Zero-point energy of ¹¹⁴Cd¹⁶O from local energies

The ³Π state of ¹¹⁴Cd¹⁶O, not rotating and with electron spin ignored, is modelled in cm⁻¹ on the whole line by

H = −5.301 d²/dx² + V, V = 6790y² + 200y³ + 100y⁴, y = 1 − e⁻ˣ < 1.

Here x = 2.1(r − 2.127) for a bond length r in Å, and the reduced mass 14.025 u gives the kinetic coefficient K = 5.301. V was fitted to B3LYP/def2-TZVPP energies from 1.89 to 2.61 Å (rms error 7 cm⁻¹ about its unrounded minimum) and made to keep a single well outside that range; the rounded numbers define H.

Enclose the lowest eigenvalue E₀, and test the spectroscopic formulas for ¹¹⁴Cd¹⁶O against it. All claims are about this model, not about experiment.

Bounds, including any figure marked "at least", are rounded outwards (lower ones down, upper ones up). Slacks and percentages come from the printed numbers.

Expanding, V = 6790(x² − 0.9705x³ + 0.5539x⁴ + …). Perturbation theory then gives levels Y₀₀ + ωₑ(v + ½) − ωₑxₑ(v + ½)², with ωₑ = 2√(5.301·6790) = 379.440588, ωₑxₑ = 4.958305 and Dunham's constant Y₀₀ = 0.008753.

A Morse curve D(y − η)² has levels (2v + 1)√(KD)(1 − η) − K(v + ½)². With D = 6695.5 and η = −0.00042, V minus that curve is about −0.001181 − 5.624y + 94.5y² + 200y³ + 100y⁴, which is at least −0.09 (lowest at y = 0.027). So

E₀ ≥ √(5.301·6695.5)·1.00042 − 5.301/4 − 0.09 ≥ 187.0.

For A = d/dx + W(y), H = K A†A + U with U = V − KW² + K(1 − y)dW/dy, so E₀ ≥ min U. A linear W repeats the Morse comparison. A term wy² in W would cancel the 200y³ at w ≈ 0.527, and keeps U bounded below for |w| < √(100/5.301) = 4.34. Take

W = −0.48528 + 35.79y + 0.526y²,
U ≈ 188.4744 − 0.008787y − 3.049y² + 0.4116y³ + 98.53y⁴.

U has minima 188.4511 at y = −0.125 and 188.4505 at y = 0.124, so E₀ ≥ 188.450. That removes 97% of the Morse bound's slack. It is still 0.039 under the best upper bound below, 188.489005. In an uncertified grid solution the discarded K⟨A†A⟩ accounts for 2.1×10⁻⁵ cm⁻¹, and the rest is the mean of U above the bound.

From above, take φ = exp(−35.32x − 35.8e⁻ˣ). Integrating by parts, 71.6⟨yⁿ⁺¹⟩ = (0.96 − n)⟨yⁿ⟩ + n⟨yⁿ⁻¹⟩, so ⟨y⟩ = 0.01341, ⟨y²⟩ = 0.013958990, ⟨y³⟩ = 0.00017176 and ⟨y⁴⟩ = 0.00057998. The kinetic energy is 5.301·35.32/2, and

E₀ ≤ ⟨H⟩ ≈ 93.615660 + 94.781542 + 0.034353 + 0.057998, at most 188.48956.

The local energy Hφ/φ ≈ 188.55 − 7.591y − 3.974y² + 200y³ + 100y⁴ has variance σ² = 0.60358. Also V ≥ 6700(y + 0.001)² − 1, which puts E₁ above 553. Temple's inequality, E₀ ≥ ⟨H⟩ − σ²/(E₁ − ⟨H⟩), then lowers ⟨H⟩ by 0.60358/(553 − 188.48956) ≈ 0.001656, to E₀ ≥ 188.48789.

Now multiply φ by a polynomial F(y). Any positive ψ gives Barta's bound E₀ ≥ min Hψ/ψ, which is the factorization with W = −ψ′/ψ; a linear program chooses F for it. Temple's bound uses the F of lowest energy (Ritz's). Each slack is the distance below 188.489005, relative to the anharmonic shift |E₀ − ωₑ/2| = 1.23.

degree ≤ | Barta | slack | Temple | slack | Ritz (upper) | time
0 | 22.2 | 13500% | 188.48789 | 0.091% | 188.48956 | 200 ms
2 | 187.70 | 64% | 188.4879 | 0.090% | 188.48954 | 400 ms
4 | 188.37 | 9.7% | 188.488993 | 0.00098% | 188.489008 | 500 ms
6 | 188.4849 | 0.33% | 188.489004 | 8.1×10⁻⁵% | 188.489005 | 700 ms
8 | 188.48887 | 0.011% | 188.489004 | 8.1×10⁻⁵% | 188.489005 | 1.1 s

Barta's certificate for degree ≤ 6 is F = 1 + 0.005488y + 0.00665y² − 0.1692y³ − 0.1944y⁴ − 0.141y⁵. Its local energy dips to 188.48515 at y = −0.243, 188.48494 at y = −0.020 and 188.48491 at y = 0.175, while φ has an rms width of 0.12 in y. Sturm's theorem shows that neither F nor (H − 188.4849)(Fφ)/φ has a root with y ≤ 1.

Barta's bound passes Temple's for φ alone at degree 8. For ¹¹⁴Cd¹⁶O the best enclosure is 188.489004 ≤ E₀ ≤ 188.489005 cm⁻¹. Hence ωₑ/2 = 189.72 is too high by at least 1.2, ωₑ/2 − ωₑxₑ/4 = 188.48072 is too low by at least 0.0082 and ωₑ/2 − ωₑxₑ/4 + Y₀₀ = 188.489471 is too high by at least 0.00046.

Gaps and ratios use the printed bounds unless stated. Intermediate decimals and uncertified values are each rounded from full precision. The final lower bound is the table's at degree 6, and the worked certificates are lower rungs.